Temple and Schur bounds for V₅ as an edge-capped square

All 5 sites are V⁴⁺ (s = 1/2). H = Σ J Sᵢ·Sⱼ over 6 bonds (model values, cm⁻¹):
J = 100 on 1–2, 1–4, 2–3, 3–4
J = 40 on 1–5
J = 30 on 2–5
Bound E(S), the lowest energy of total spin S, and find the ground state's spin.

Bounds are rounded outwards (lower ones down, upper ones up), and the terms of Schur's sum are rounded up. Errors and differences come from the printed numbers.

With S(…) summing spins, H is H₀ = 100 S(1,3)·S(2,4) plus V = 40 S₁·S₅ + 30 S₂·S₅. If S(1,3), S(2,4) and S(1,2,3,4) have spins a, b and c, H₀ has Kambe's levels ε = −50 a(a+1) − 50 b(b+1) + 50 c(c+1). Piece by piece,
  30 S₅·S(1,2) ≥ −30×(1/2)×(1 + 1) = −30
  10 S₁·S₅ ≥ −10×(1/2)×(1/2 + 1) = −7.5
Pairs in several pieces get their full J: 30 + 10 = 40 on 1–5. So V ≥ −30 − 7.5 = −37.5.

By Weyl, a sector's nth level is at least its nth ε − 37.5; ρ is this bound for n = 2. Its first Kambe state has ⟨H⟩ = η ≥ E, where each bond of V adds J × projection factors × the dot product of the groups it joins. V's squared elements w to other states follow from 6j symbols, and only nonzero ones are listed. Temple gives E ≥ η − Σw/(ρ − η) if η < ρ. The Schur complement gives E ≥ L if L < ρ and Σ w/(ε − 37.5 − L) ≤ η − L.

S = 1/2, 5 multiplets: (a, b, c) = (1, 1, 0) at ε = −200, (1, 1, 1) at −100, (0, 0, 0) at 0, (0, 1, 1) at 0, …
  η = −200 + 0 + 0 = −200, and ρ = −137.5.
  To (1, 1, 1) at −100: w = (40 − 30)²×1/8 = 12.5
  To (0, 1, 1) at 0: w = 40²×1/16 = 100
  To (1, 0, 1) at 0: w = 30²×1/16 = 56.25
  Temple: E ≥ −200 − 168.75/62.5 ≥ −202.70.
  Schur: L = −201.16 works, as 12.5/63.66 + 100/163.66 + 56.25/163.66 ≤ 0.197 + 0.612 + 0.344 = 1.153 ≤ 1.16.

S = 3/2, 4 multiplets: (a, b, c) = (1, 1, 1) at ε = −100, (0, 1, 1) at 0, (1, 0, 1) at 0, (1, 1, 2) at 100.
  η = −100 + 40×(1/4)×(1/2) + 30×(1/4)×(1/2) = −91.25, and ρ = −37.5.
  To (0, 1, 1) at 0: w = 40²×1/32 = 50
  To (1, 0, 1) at 0: w = 30²×1/32 = 28.125
  To (1, 1, 2) at 100: w = (40 − 30)²×5/64 = 7.8125
  Temple: E ≥ −91.25 − 85.9375/53.75 ≥ −92.85.
  Schur: L = −92.72 works, as 50/55.22 + 28.125/55.22 + 7.8125/155.22 ≤ 0.906 + 0.51 + 0.051 = 1.467 ≤ 1.47.

Diagonalization certifies −201.041 ≤ E(1/2) ≤ −201.040. Errors from that upper end, relative to η − E ≈ −200 + 201.04 = 1.04, with Schur and Ritz keeping the lowest Kambe states exactly:
  Weyl: ≥ −237.5 (3506%)
  Temple: ≥ −202.70 (160%)
  1 state: ≥ −201.16 (12%), ≤ −200 (100%)
  2 states: ≥ −201.15 (11%), ≤ −200.15 (86%)

For other spins Weyl gives E(5/2) ≥ 62.5 from (1, 1, 2). So S = 1/2 is lowest, by between −92.72 + 201.04 = 108.32 and −91.25 + 201.041 = 109.791 cm⁻¹.